Boundary terms in a cluster bound for the t–J model on the zigzag ladder at n = 2/3

Spin-½ electrons move on an infinite one-dimensional lattice, and the operators c are projected so that no site is doubly occupied. The bonds are of two types:
  α (first neighbours): j–(j+1), with t = −1, J = 0.5
  β (second neighbours): j–(j+2), with t = −0.8, J = 0.32
Each site has four bonds.

  H = Σ_bonds [−t T_ij + J(S_i·S_j − (1/4) n_i n_j)],

with T_ij = Σ_σ (c†_iσ c_jσ + h.c.), n_i = n_i↑ + n_i↓ and S_i the spin at i. There are n = 2/3 electrons per site, and e is the ground-state energy per site.

Take 6 consecutive sites, numbered 1 to 6. Which equalities between the means of equivalent operators raise its lower bound on e most, starting from equal weights?

Bounds are rounded outwards (lower ones down, upper ones up). Gaps and percentages come from the printed numbers.

Averaging a ground state over the lattice's symmetries keeps its energy and gives equivalent terms equal means. So if a cluster operator h has the same total coefficient, for each type of term, as one cell of H − μ Σ n_i, then e − (2/3)μ = ⟨h⟩, which is at least the lowest level λ of h over all sectors of particle number and Sᶻ. Each bound has its own best μ, and a cluster's means refer to a mixture of the lowest states of h with the right density. The cluster has the bonds α 12 23 34 45 56, β 13 24 35 46. Equal weights give
  h = 0.2(T_12 + T_13 + T_23 + T_24 + T_34 + T_35 + T_45 + T_46 + T_56) + 0.1(S_1·S_2 + S_2·S_3 + S_3·S_4 + S_4·S_5 + S_5·S_6) − 0.025(n_1 n_2 + n_2 n_3 + n_3 n_4 + n_4 n_5 + n_5 n_6) + 0.08(S_1·S_3 + S_2·S_4 + S_3·S_5 + S_4·S_6) − 0.02(n_1 n_3 + n_2 n_4 + n_3 n_5 + n_4 n_6) − μ[(1/6)(n_1 + n_2 + n_3 + n_4 + n_5 + n_6)],
and e ≥ −0.9491 at μ ≈ 0.00. The largest sector has 90 states. Some of the means that should agree are (uncertified)
  T_12 −0.652, T_23 −0.530, T_34 −0.087;
  S_1·S_2 0.009, S_2·S_3 0.060, S_3·S_4 −0.170;
  n_1 n_2 0.314, n_2 n_3 0.385, n_3 n_4 0.477;
  T_13 −0.567, T_24 −0.320;
  S_1·S_3 0.061, S_2·S_4 −0.199;
  n_1 n_3 0.365, n_2 n_4 0.429;
  n_1 0.641, n_2 0.661, n_3 0.698.

Upper bounds come from trial states. Uncorrelated sites, filled at random, have energy −41/450. A Fermi sea with one fixed spin direction on each site (a net spin of 0.33 per site) gives e ≤ −0.7718. Matrix-product states of bond dimension 16, 40 and 100 give e ≤ −0.8034, −0.8080 and −0.8093. A gap is the distance from a lower bound to −0.8093, relative to the energy −41/450 + 0.8093 ≈ 0.7182 gained over the uncorrelated sites.

If operators F and G are equivalent in the lattice, a multiple of F − G may be added to h, and the best one forces ⟨F⟩ = ⟨G⟩. Below, operators are averaged over the permutations generated by (1 6)(2 5)(3 4). We write S_ij = ½ c†_i σ c_j + h.c. (σ being the Pauli matrices). For the five types of operator whose means disagree most, among simple ones on up to three orbitals, imposing just the most violated relation gives
  T_34 − T_12, with mean 0.565: e ≥ −0.9139;
  n_2 T_34 − n_3 T_12, with mean 0.505: e ≥ −0.9213;
  n_1 T_34 − n_3 T_56, with mean 0.464: e ≥ −0.9150;
  n_3 T_24 − n_2 T_13, with mean 0.291: e ≥ −0.9362;
  S_3·S_45 − S_3·S_12, with mean 0.271: e ≥ −0.9335.
Each step below makes such trials and keeps the best, reoptimizing all coefficients.
step | F | G | ⟨F⟩, ⟨G⟩ before | both after | lower bound | its rise as a share of the starting gap
1 | T_34 | T_12 | −0.087, −0.652 | −0.494 | −0.9139 | 25%
2 | S_3·S_25 | S_2·S_14 | −0.027, −0.195 | −0.091 | −0.8986 | 11%
3 | n_2 n_5 | n_1 n_4 | 0.587, 0.385 | 0.446 | −0.8878 | 7.7%
4 | n_3 T_45 | n_1 T_23 | −0.365, −0.404 | −0.387 | −0.8861 | 1.2%
5 | S_3·S_4 | S_1·S_2 | −0.009, −0.057 | −0.030 | −0.8846 | 1.1%
6 | n_3 T_24 | n_2 T_13 | −0.335, −0.387 | −0.356 | −0.8832 | 1.0%
7 | S_2·S_45 | S_3·S_56 | 0.219, 0.210 | 0.214 | −0.8830 | 0.1%
8 | S_2·S_36 | S_1·S_25 | −0.073, −0.078 | −0.078 | −0.8830 | 0%
9 | n_2 T_45 | n_1 T_34 | −0.293, −0.299 | −0.296 | −0.8829 | 0.1%

Steps 2, 3, 4, 6, 7, 8 and 9 bring in operators that h did not contain. Rounded to three decimals, the final certificate, at μ = −0.008, adds to h
  0.236(T_34 − T_12) + 0.177(S_3·S_25 − S_2·S_14) + 0.114(n_2 n_5 − n_1 n_4) + 0.061(n_3 T_45 − n_1 T_23) + 0.103(S_3·S_4 − S_1·S_2) + 0.025(n_3 T_24 − n_2 T_13) + 0.06(S_2·S_45 − S_3·S_56) + 0.036(S_2·S_36 − S_1·S_25) + 0.026(n_2 T_45 − n_1 T_34).
With 0, 1, 2, … electrons the lowest levels are about 0.00, −0.51, −0.78, −0.878, −0.878, −0.878, −0.43. The proved minimum gives e ≥ −0.8779 − 0.008 × 2/3 ≥ −0.8833. A separate certificate, not shown, has less rounded coefficients, and its own minimum over all particle numbers gives −0.8829.

Optimizing the weights of H's terms imposes 11 relations and gives −0.8837. Whole families add to that:
family | more relations | lower bound | share of that gap closed
+ n_k T_ij | 14 | −0.8828 | 1.2%
+ S_k·S_ij | 14 | −0.8828 | 1.2%
+ n_k S_i·S_j | 14 | −0.8828 | 1.2%
+ n_i n_j | 1 | −0.8833 | 0.5%
+ n_k n_i n_j | 4 | −0.8833 | 0.5%
+ S_i·S_j | 1 | −0.8833 | 0.5%
+ T_ij | 1 | −0.8834 | 0.4%
+ the families on up to two orbitals together | 3 | −0.8830 | 0.9%
+ the families on up to three orbitals together | 49 | −0.8828 | 1.2%
The single families' largest mismatches at the optimized weights are n_2 T_36 0.324 against n_1 T_25 0.307; S_1·S_35 −0.017 against S_2·S_46 −0.031; n_3 S_2·S_4 −0.053 against n_2 S_1·S_3 −0.061; n_2 n_5 0.454 against n_1 n_4 0.450; n_1 n_2 n_5 0.225 against n_1 n_4 n_5 0.220; S_1·S_4 −0.333 against S_2·S_5 −0.340; T_14 0.423 against T_25 0.409.
The last row took 0.2 s from a warm start, and the nine chosen relations reach 99.8% of its gain over their starting point.

The gap 0.0735 of the best bound splits among the terms of H by the difference of their uncertified means:
term | coefficient per site | mean in the bound | in the best trial state | part of the gap
T_ij on α bonds | 1 | −0.4676 | −0.4647 | 0.003
S_i·S_j on α bonds | 0.5 | −0.0244 | −0.0039 | 0.010
n_i n_j on α bonds | −0.125 | 0.3791 | 0.3779 | 0.0002
T_ij on β bonds | 0.8 | −0.3821 | −0.3051 | 0.062
S_i·S_j on β bonds | 0.32 | −0.05699 | −0.05696 | 0.00001
n_i n_j on β bonds | −0.08 | 0.3954 | 0.4139 | −0.001

Result: −0.8828 ≤ e ≤ −0.8093, a gap of 10%. The lower bound comes from adding the family n_k T_ij, by a separate certificate that is not shown. The best mean-field energy found, −0.7718, is too high by 0.0375 to 0.1110.